The transverse-field Ising model on a strip of 4 edge-sharing triangles, at Γ = 3

With Pauli matrices on 6 sites, H = C − Γ Σ Xᵢ and C = Σ J ZᵢZⱼ over 9 bonds:
J = 2 on 2–3, 2–4, 3–5, 4–5
J = 1 on 1–3, 4–6
J = −1 on 1–2, 3–4, 5–6
Bound the lowest energy E₀.

Bounds are rounded outwards (lower ones down, upper ones up), and the values g(b) are rounded down before they are summed. Errors come from the printed bounds.

C is least, −13, in 2 configurations, such as {3,4} down. So −13 − 6×3 = −31 ≤ E₀ ≤ −18, the energy with every X = 1. Give each site half of its bonds' energy, of size at most ½Σ|J|. Xᵢ anticommutes with that, so E₀ ≥ −2×√(3² + 1²) − 2×√(3² + 2.5²) − 2×√(3² + 3²) ≥ −22.621.

No off-diagonal element is positive, so E₀ ≥ min Hψ/ψ over configurations, for any ψ > 0 (Barta). Take ψ = r^(C/2) with r = 0.84. If flipping site i raises C by 2bᵢ, then Hψ/ψ = Σ g(bᵢ) with g(b) = −b/2 − 3×0.84ᵇ, which is at least −4.054 at b = 6, −3.755 at 5, −3.494 at 4, −3.279 at 3, −3.117 at 2, −3.02 at 1, −3 at 0, −3.072 at −1, −3.252 at −2, −3.562 at −3, −4.026 at −4, −4.674 at −5, −5.54 at −6. The worst configuration at each value of C:
C | configurations | down spins of the worst | Hψ/ψ
−13 | 2 | {3,4} | 2g(6) + 2g(5) + 2g(2) ≥ −21.852
−9 | 4 | {1,3,4} | g(6) + g(5) + g(4) + g(3) + g(2) + g(−2) ≥ −20.951
−5 | 2 | {2,5} | 2g(4) + 2g(3) + 2g(−2) ≥ −20.05
−3 | 10 | {2,3,4} | g(5) + 3g(2) + g(0) + g(−5) ≥ −20.78
−1 | 8 | {3} | g(4) + g(2) + 2g(1) + g(0) + g(−6) ≥ −21.191
1 | 20 | {1,5} | g(3) + g(2) + 2g(0) + g(−2) + g(−5) ≥ −20.322
3 | 8 | {1,3} | g(2) + g(1) + g(0) + g(−1) + g(−2) + g(−6) ≥ −21.001
5 | 2 | {1,3,5} | 2g(−1) + 4g(−2) ≥ −19.152
7 | 8 | {2,3,4,5} | 2g(0) + 2g(−2) + 2g(−5) ≥ −21.852
So Barta's bound is E₀ ≥ −21.852.

The eigenvector certifies −20.59931 ≤ E₀ ≤ −20.59930. It has mean X ≈ 0.80, and weight ≈ 0.30 on the 2 minima of C. Optimized Barta and Rayleigh bounds, with sizes counted after symmetry, and errors from that upper end relative to the 2.5993 that it gains below −18:
  log ψ ∝ C (1 parameter): −21.851 (48%) and −20.512 (3.4%)
  a weight per bond (5 parameters): −21.449 (33%) and −20.520 (3.1%)
  + ZᵢZⱼ at distance 2 (8 parameters): −20.969 (14%) and −20.5906 (0.33%)
  + all ZᵢZⱼ (9 parameters): −20.927 (13%) and −20.5913 (0.31%)
  + any function of each bᵢ (13 parameters): −20.632 (1.3%) and −20.5990 (0.012%)
Minimizing ⟨H⟩ subject only to ⟨O†O⟩ ≥ 0 needs no enumeration. It gives −20.866 (10%; 30 moments) with O spanned by 1 and single Paulis, −20.866 (10%; 56 moments) with bond ZZ too and −20.5995 (<0.01%; 250 moments) with all bond strings.

The two simple lower bounds at other fields, each retuned:
Γ | anticommutation ≥ | r | Barta ≥ | E₀ ≤
0.25 | −13.11 | 0.53 | −13.18 | −13.05
1 | −14.54 | 0.678 | −14.41 | −13.85
10 | −61.60 | 0.9494 | −61.12 | −60.57